One electron on the bare nuclei of C₆H₄O (SMILES C#Cc1ccoc1)

The 11 nuclei of C₆H₄O are fixed by this idealized Z-matrix, in bohr and degrees:
C1
C2 C1 2.25
C3 C2 2.7 C1 180
C4 C3 2.65 C2 128
C5 C4 2.6 C3 106 C2 180
O6 C5 2.55 C4 110.5 C3 0
C7 O6 2.55 C5 107 C4 0
H8 C1 2 C2 180
H9 C4 2.05 C3 128 C2 0
H10 C5 2.05 C4 134 C3 180
H11 C7 2.05 C3 134 C2 0
One nonrelativistic electron in ℝ³ has H = −½Δ − Σ Zᵢ/rᵢ in atomic units. We enclose the deepest levels of this ion, C₆H₄O⁴⁷⁺.

Bounds are rounded outwards (lower ones down, upper ones up). Percentages come from the printed numbers.

Near a nucleus Z, the other 10 attract by Φ + U₁ + U₂ + …, where the multipole Uₗ has the angular mean square (Mₗrˡ)²/(2l+1), so M₁ is the field. Its 1s level should be near e = −Z²/2 − Φ. Distances are shown rounded, but all sums use them unrounded.
C1: Φ = 6/2.25 + 6/4.95 + 6/6.90 + 6/9.06 + 8/9.04 + 6/6.81 + 1/2 + 1/7.33 + 1/11.0 + 1/7.37 ≈ 8.039, so e ≈ −26.039. The fields, 1.2 from C2, 0.25 from H8, 0.24 from C3, 0.13 from C7 and 6 more, combine to M₁ = 1.63; M₂ = 0.755 and M₃ = 0.188.
C2: Φ = 6/2.25 + 6/2.7 + 6/4.81 + 6/6.83 + 8/6.83 + 6/4.72 + 1/4.25 + 1/5.60 + 1/8.83 + 1/5.65 ≈ 10.162, so e ≈ −28.162. The fields, 1.2 from C1, 0.82 from C3, 0.27 from C7, 0.26 from C4 and 6 more, combine to M₁ = 0.408; M₂ = 0.969 and M₃ = 0.109.
C3: Φ = 6/4.95 + 6/2.7 + 6/2.65 + 6/4.19 + 8/4.23 + 6/2.60 + 1/6.95 + 1/4.23 + 1/6.23 + 1/4.29 ≈ 12.100, so e ≈ −30.100. The fields, 0.88 from C7, 0.85 from C4, 0.82 from C2, 0.45 from O6 and 6 more, combine to M₁ = 0.763; M₂ = 0.672 and M₃ = 0.270.
C4: Φ = 6/6.90 + 6/4.81 + 6/2.65 + 6/2.6 + 8/4.23 + 6/4.21 + 1/8.83 + 1/2.05 + 1/4.29 + 1/6.24 ≈ 11.000, so e ≈ −29.000. The fields, 0.89 from C5, 0.85 from C3, 0.45 from O6, 0.34 from C7 and 6 more, combine to M₁ = 1.68; M₂ = 0.529 and M₃ = 0.234.
C5: Φ = 6/9.06 + 6/6.83 + 6/4.19 + 6/2.6 + 8/2.55 + 6/4.10 + 1/11.0 + 1/4.15 + 1/2.05 + 1/5.99 ≈ 10.866, so e ≈ −28.866. The fields, 1.2 from O6, 0.89 from C4, 0.36 from C7, 0.34 from C3 and 6 more, combine to M₁ = 1.87; M₂ = 0.582 and M₃ = 0.291.
O6: Φ = 6/9.04 + 6/6.83 + 2×6/4.23 + 2×6/2.55 + 1/11.0 + 1/6.20 + 1/3.90 + 1/3.91 ≈ 9.850, so e ≈ −41.850. The fields, 0.92 from C5, 0.92 from C7, 0.34 from C3, 0.34 from C4 and 6 more, combine to M₁ = 1.97; M₂ = 0.482 and M₃ = 0.235.
C7: Φ = 6/6.81 + 6/4.72 + 6/2.60 + 6/4.21 + 6/4.10 + 8/2.55 + 1/8.73 + 1/6.21 + 1/5.99 + 1/2.05 ≈ 11.414, so e ≈ −29.414. The fields, 1.2 from O6, 0.88 from C3, 0.36 from C5, 0.34 from C4 and 6 more, combine to M₁ = 1.72; M₂ = 0.609 and M₃ = 0.293.

Cutting space into disjoint balls and their exterior, with Neumann conditions, lowers every level. For a nucleus alone in a ball of radius d, the slopes of hydrogen's regular s and p solutions at Zd give floors, in units of Z²: O (d = 0.7) has its first two levels above −0.503×64 and −0.181×64; C (d = 0.9) has its first two levels above −0.504×36 and −0.183×36; H (d = 0.6) has no level under −2.557. In O6's ball the others attract by at most Σ Z/(distance − 0.7) ≈ 6/8.34 + 6/6.13 + 2×6/3.53 + 2×6/1.85 + 1/10.3 + 1/5.50 + 1/3.20 + 1/3.21, which rounds up to 12.5. The exterior's potential is harmonic, so it is lowest on some ball's surface. For each ball, here are that attraction, the floors under its first two levels, and the floor under the potential on its surface.
ball | others | first | second | surface
C1 | 11.0 | −29.2 | −17.6 | −17.7
C2 | 14.1 | −32.3 | −20.7 | −20.8
C3 | 17.0 | −35.2 | −23.6 | −23.7
C4 | 15.2 | −33.4 | −21.8 | −21.9
C5 | 15.3 | −33.5 | −21.9 | −22.0
O6 | 12.5 | −44.7 | −24.1 | −24.0
C7 | 16.1 | −34.3 | −22.7 | −22.8
H11 (the worst H) | 12.9 | −15.5 | – | −14.6
So at most 7 levels lie under ρ = −24.1, set by O6's second level, and the ground energy is at least −44.7, against −1152 for the united atom.

With that count, Temple's lower bound lies about σ²/(−24.1 − e) under the energy of a trial function with variance σ². A plain 1s has σ² ≈ M₁²/Z² + 9M₂²/2Z⁴ + 45M₃²/Z⁶. The factor 1 + Σ Uₗ(1/(lZ²) + r/((l+1)Z)), over l ≤ L, cancels those multipoles and gains about 9M₁²/4Z⁴ + 15M₂²/2Z⁶ + 525M₃²/8Z⁸.
C1: σ² ≈ 1.63²/36 + 0.755²/288 + 0.188²/1037 ≈ 0.076, and with every remainder bounded it is at most 0.077, costing 0.077/1.94 = 0.040. Polarizing gains 0.0046 + 9.2×10⁻⁵ + 1.4×10⁻⁶, and leaves σ² ≤ 0.0032, 0.00036, 0.00028 for L = 1, 2, 3.
C2: σ² ≈ 0.408²/36 + 0.969²/288 + 0.109²/1037 ≈ 0.0079, and with every remainder bounded it is at most 0.0081, costing 0.0081/4.06 = 0.0020. Polarizing gains 0.00029 + 0.00015 + 4.6×10⁻⁷, and leaves σ² ≤ 0.0035, 3.9×10⁻⁵, 3.4×10⁻⁵ for L = 1, 2, 3.
C3: σ² ≈ 0.763²/36 + 0.672²/288 + 0.270²/1037 ≈ 0.018, and with every remainder bounded it is at most 0.018, costing 0.018/6.00 = 0.0030. Polarizing gains 0.0010 + 7.3×10⁻⁵ + 2.8×10⁻⁶, and leaves σ² ≤ 0.0019, 9.7×10⁻⁵, 2.3×10⁻⁵ for L = 1, 2, 3.
C4: σ² ≈ 1.68²/36 + 0.529²/288 + 0.234²/1037 ≈ 0.079, and with every remainder bounded it is at most 0.080, costing 0.080/4.90 = 0.016. Polarizing gains 0.0049 + 4.5×10⁻⁵ + 2.1×10⁻⁶, and leaves σ² ≤ 0.0016, 0.00028, 0.00021 for L = 1, 2, 3.
C5: σ² ≈ 1.87²/36 + 0.582²/288 + 0.291²/1037 ≈ 0.098, and with every remainder bounded it is at most 0.100, costing 0.100/4.77 = 0.021. Polarizing gains 0.0061 + 5.4×10⁻⁵ + 3.3×10⁻⁶, and leaves σ² ≤ 0.0020, 0.00044, 0.00033 for L = 1, 2, 3.
O6: σ² ≈ 1.97²/64 + 0.482²/910 + 0.235²/5825 ≈ 0.061, and with every remainder bounded it is at most 0.061, costing 0.061/17.8 = 0.0034. Polarizing gains 0.0021 + 6.6×10⁻⁶ + 2.2×10⁻⁷, and leaves σ² ≤ 0.00035, 4.6×10⁻⁵, 3.4×10⁻⁵ for L = 1, 2, 3.
C7: σ² ≈ 1.72²/36 + 0.609²/288 + 0.293²/1037 ≈ 0.084, and with every remainder bounded it is at most 0.084, costing 0.084/5.31 = 0.016. Polarizing gains 0.0051 + 6.0×10⁻⁵ + 3.4×10⁻⁶, and leaves σ² ≤ 0.0020, 0.00036, 0.00024 for L = 1, 2, 3.

Lehmann's method treats the 7 functions together: if (H−λ)(H−ρ) is negative on the span of m of them, m levels lie between λ and ρ. Terms between sites are bounded by Cauchy–Schwarz. This and Ritz's upper bounds take 0.9 s of interval arithmetic. The table has each level's enclosure without polarization, its widths before rounding as L grows, and the best enclosure.
level | near | L=0 | widths at L=1, 2, 3 | best | width/Φ
1 | O6 | [−41.8538, −41.8503] | 2×10⁻⁵, 2×10⁻⁶, 2×10⁻⁶ | [−41.852451, −41.852448] | 3×10⁻⁵%
2 | C3 | [−30.1029, −30.0997] | 0.0003, 2×10⁻⁵, 5×10⁻⁶ | [−30.100897, −30.100891] | 5×10⁻⁵%
3 | C7 | [−29.431, −29.414] | 0.0004, 6×10⁻⁵, 4×10⁻⁵ | [−29.41972, −29.41967] | 0.0004%
4 | C4 | [−29.017, −29.000] | 0.0003, 6×10⁻⁵, 5×10⁻⁵ | [−29.00523, −29.00517] | 0.0005%
5 | C5 | [−28.887, −28.865] | 0.0004, 0.0001, 7×10⁻⁵ | [−28.87203, −28.87194] | 0.0008%
6 | C2 | [−28.1639, −28.1618] | 0.0009, 1×10⁻⁵, 1×10⁻⁵ | [−28.162350, −28.162339] | 0.0001%
7 | C1 | [−26.079, −26.039] | 0.002, 0.0002, 0.0001 | [−26.0443, −26.0441] | 0.002%

The C levels spread over at least 4.05, from C3 up to C1. To more digits C5's e is in [−28.8657878, −28.8657877], so level 5 lies between 0.00615 and 0.00625 below it. The balls' −44.7 was 6.8% too low.